Temple's bound by hand for the lowest S level of (K⁻, π⁻, ⁴He)

Particle 1 is a kaon of mass 3.537, 2 is a pion of mass 1, and 3 is a ⁴He nucleus of mass 26.71, idealized as nonrelativistic point charges in continuous space. With ħ, e and the pion's mass set to 1,
H = p₁²/7.074 + p₂²/2 + p₃²/53.42 − 2/r₁ − 2/r₂ + 1/r₁₂,
where r₁ and r₂ are measured from particle 3 and p₃ = −p₁ − p₂.
The S sector has L = 0 and even parity. Its continuum starts at E∞ = −6.24678612…, the 1s energy of (K⁻, ⁴He), whose reduced mass is about 3.123. Enclose its lowest level E₁ with a single exponential, relative to the binding energy B = E∞ − E₁.

Bounds are rounded outwards (lower ones down, upper ones up). Gaps and the final percentages come from the printed numbers.

Removing the recoil. Particle 3's kinetic energy and a share of particle 1's attraction form a hydrogenic problem, so p₃²/53.42 − 0.234/r₁ ≥ −26.71 × 0.234²/2. That leaves an atom with a fixed centre:
H ≥ H′ = p₁²/7.074 + p₂²/2 − 1.766/r₁ − 2/r₂ + 1/r₁₂ − 0.731266…

The next level. Removing the positive term 1/r₁₂ lowers the first levels to −8.24678… (1s1s), −6.74678… (1s2s), −6.46900… (1s3s) and −6.37178… (1s4s). On 1s1s, 1s2s and 1s3s, r₁₂ has the matrix D ≈ [0.7971, −0.2701, −0.1170; −0.2701, 3.012, −0.9221; −0.1170, −0.9221, 6.756], and by Cauchy–Schwarz 1/r₁₂ is at least the operator that is D⁻¹ on them and 0 elsewhere (Bazley's projection). Adding D⁻¹ to their energies gives [−6.94252, 0.12928, 0.04023; 0.12928, −6.38748, 0.05128; 0.04023, 0.05128, −6.31329], with eigenvalues −6.9724, −6.3987 and −6.2723. 1s4s and the higher states stay put, so, rounding down, E₂ ≥ −6.399. With no level in between, (H − E₁)(H + 6.399) ≥ 0, which is Temple's E₁ ≥ ⟨H⟩ − σ²/(−6.399 − ⟨H⟩) for a state with ⟨H⟩ < −6.399 and variance σ².

An uncorrelated function. Take φ = exp(−6.25r₁ − 0.3r₂), with θᵢ the angle at particle i:
Hφ/φ ≈ −6.29990 + 0.0010290/r₁ − 1.6888/r₂ + 1/r₁₂ − 0.070198 cos θ₃.
Here ⟨1/r₁⟩ = 6.25, ⟨1/r₂⟩ = 0.3, ⟨1/r₁₂⟩ ≈ 0.29877 and ⟨cos θ₃⟩ = 0, so ⟨H⟩ ≈ −6.29990 + 0.00643 − 0.50664 + 0.29877 = −6.50134, which rounds up to −6.5013. Also ⟨1/r₁₂²⟩ ≈ 0.17618, ⟨1/r₁²⟩ = 78.125, ⟨1/(r₁r₁₂)⟩ ≈ 1.8711, ⟨1/r₂²⟩ = 0.18, ⟨1/(r₂r₁₂)⟩ = 2880/17161, ⟨cos² θ₃⟩ = 1/3 and ⟨cos θ₃/r₁₂⟩ ≈ 0.012511. The covariances of 1/r₁, 1/r₂, 1/r₁₂ and cos θ₃ are
[39.06, 0, 0.003788, 0; 0, 0.09000, 0.07819, 0; 0.003788, 0.07819, 0.08692, 0.01251; 0, 0, 0.01251, 0.3333].
Weighted by the coefficients in Hφ/φ, the diagonal gives 0.00004 + 0.2567 + 0.0869 + 0.0016 and the cross terms −0.2658, so σ² ≈ 0.0794. Subtracting 0.0794/0.1023 gives −7.278 ≤ E₁ ≤ −6.5013.

For scale, a separate calculation with 126 Hylleraas terms gives −6.77728 ≤ E₁ ≤ −6.77690, whose upper end gives B ≈ 0.530. These are several choices of exp(−αr₁ − βr₂ + γr₁₂), some tuned on a coarse grid:
choice | α, β, γ | E₁ ≤ | σ² | E₁ ≥ | gap/B
hydrogenic | 6.2467…, 1.9278…, 0 | −6.43593 | 2.255 | −67.5 | 120
tuned for ⟨H⟩ at γ = 0 | 6.25, 1.1, 0 | −6.7647 | 0.5484 | −8.265 | 2.8
tuned for Temple at γ = 0 | 6.25, 0.3, 0 | −6.5013 | 0.0794 | −7.278 | 1.5
tuned for ⟨H⟩ | 6.25, 1.2, 0.1 | −6.76658 | 0.4247 | −7.922 | 2.2
tuned for Temple | 6.25, 0.3, 0 | −6.5013 | 0.0794 | −7.278 | 1.5
exact cusps | 6.2467…, 1.9278…, 0.7795… | −6.6706 | 1.018 | −10.42 | 7.1

One more term, ψ = (1 + t f) exp(−6.25r₁ − 0.3r₂), with t chosen for the lower bound:
f | t | E₁ ≤ | σ² | E₁ ≥ | gap/B
r₁₂² | −0.0022 | −6.5165 | 0.0874 | −7.261 | 1.4
The table leaves out f = r₁₂, r₁r₂ cos θ₃, (r₁ − r₂)², r₁r₂, r₁, r₂, r₂² and (r₁₂ − r₂), each of which removes under 3% of the lower bound's error. For f = r₁₂², in Lehmann's form, E₁ ≥ −6.399 + ‖(H + 6.399)ψ‖²/⟨ψ|H + 6.399|ψ⟩ ≈ −6.399 − (0.08990 + 1.435t + 205.4t²)/(0.1023 − 0.2132t − 193.3t²), which at t = −0.0022 is at least −7.261.

Measured from −6.77690, that function's upper bound is 49% of B higher and its lower bound 91% lower, against 280% without repulsion. Bazley's small matrix itself gives E₁ ≥ −6.973, which is 37% lower, and so beats every Temple bound from these one- and two-term functions.